Jaynes–Cummings–Hubbard model on the honeycomb lattice at filling 1

Each site of the infinite honeycomb lattice holds any number of photons a, and one two-level atom with lowering operator σ, so that n = a†a + σ†σ counts excitations. A site has 3 neighbours.
H = −Σ_⟨ij⟩ K_ij + Σ u_i, with K_ij = a_i†a_j + h.c. and u = 3σ†σ − 6(a†σ + σ†a).
Bound e, the lowest energy per site at mean density ⟨n⟩ = 1.

Bounds and percentage ranges are rounded outwards (lower ends down, upper ends up). Gaps and other percentages come from the printed numbers.

Anderson's bound writes H as a sum of overlapping cluster Hamiltonians h, each at least its lowest level. A chemical potential handles the density: replacing u by v = u + 6n shifts e by 6. Each h conserves N = Σ n, so small N can be diagonalized (levels at or near the minimum are rounded down, to certified floors). For the tail of large N, h is bounded by a sum of one-site floors, since ±K_ij ≤ n_i + n_j, and a tangent to the lower polariton, 3/2 − √(9/4 + 36n), gives u ≥ −25/8 − 2n.
A bond has h = −K₁₂ + (1/3)(v₁ + v₂). On |σ, σ⟩, |a, σ⟩, |a, a⟩, |aσ, 0⟩, |a², 0⟩ (symmetrized) it is [6, −2√2, 0, 0, 0; −2√2, 5, −2√2, −1, 0; 0, −2√2, 4, 0, −2; 0, −1, 0, 5, −2√2; 0, 0, −2, −2√2, 4]. For N = 0…5 the lowest levels are 0, −0.236, −0.2648, −0.107, 0.167, 0.52. For whole n the floor is (1/3)n − 25/24 ≥ 0.33n − 25/24 on each end, so h ≥ 0.33N − 25/12, which is at least −0.1034 from N = 6 on. So e ≥ −6 + 3/2 × (−0.2648) ≥ −6.398.

For the star of bonds around a site, let h be 0.53u + 3.01n at the centre, plus the mean of 0.47u + 2.72n − 1.5K over its 3 neighbours. For N = 0…7 the lowest levels are 0, −0.262, −0.429, −0.527, −0.5621, −0.543, −0.477, −0.375, and none is below −0.241 from there to N = 28. For whole n the floor is 0.45n − 1.65625 ≥ 0.091n − 1.65625 on the centre and (7/75)n − 47/96 ≥ 0.091n − 47/96 on each of 3 tips, so h ≥ 0.091N − 3.125, which is at least −0.486 from N = 29 on. The stars add up to H with u replaced by u + 5.73n, so e ≥ −5.73 − 0.5621 ≥ −6.293.

Trial states bound e from above. The best Gutzwiller product of one-site states that was found has probabilities P(0), P(1), … ≈ 0.296, 0.463, 0.193, 0.042, 0.006, <0.001, … with |⟨a⟩| = 0.88 and |⟨σ⟩| = 0.40. From its unrounded amplitudes, on-site energy −3.9006 and hopping −2.304 give e ≤ −6.204. Products of clusters of 2 sites, holding 1/3 of the bonds, give −6.208. Those of 3 sites, holding 4/9 of the bonds, give −6.210.

In the table, a cluster's bonds first have equal weights within a class, each with its share of its ends. Then each u, n and bond gets its own weight. The chemical potential is optimized for every entry. Sectors up to the listed N are certified one by one, on symmetric states, which hold the lowest level by Perron–Frobenius. Gaps from the reweighted bounds to −6.210 are relative to T = 2.30, the size of the hopping energy in the cluster product.
clusters | sites | N ≤ | states in the largest sector | e ≥ (equal) | e ≥ (reweighted) | gap | seconds
bonds | 2 | 18 | 37 | −6.398 | −6.398 | 8.2% | 0.04
pairs of adjacent bonds | 3 | 12 | 301 | −6.326 | −6.325 | 5.0% | 0.5
stars | 4 | 26 | 8523 | −6.293 | −6.292 | 3.6% | 2

For the stars, leaving the weights of n or of u unoptimized gives −6.293 or −6.293. With all weights free, also making equivalent sites agree on every P(n) up to n = 4 gives −6.291. At the reweighted optimum (−6.292) the 4-site cluster has N = 4, and P(n) ≈ 0.257, 0.515, 0.201, 0.026, 0.001, <0.001, … on a site of degree 3, against 0.291, 0.470, 0.194, 0.040, 0.005, <0.001, … in the cluster product. Thus −6.291 ≤ e ≤ −6.210, and the Gutzwiller bound is too high by 0.26% to 3.8% of T.

With the hopping scaled by s, using reweighted pairs of adjacent bonds:
s | e ≥ | Gutzwiller e ≤
1/4 | −4.840 | −4.724
1/2 | −5.255 | −5.123
3/4 | −5.770 | −5.642
5/4 | −6.905 | −6.791
3/2 | −7.501 | −7.395
2 | −8.731 | −8.641
As e is concave in s, the true hopping energy at s = 1 is at least (−8.731 + 6.21)/1 = −2.521 and at most (−6.21 + 5.255)/0.5 = −1.91.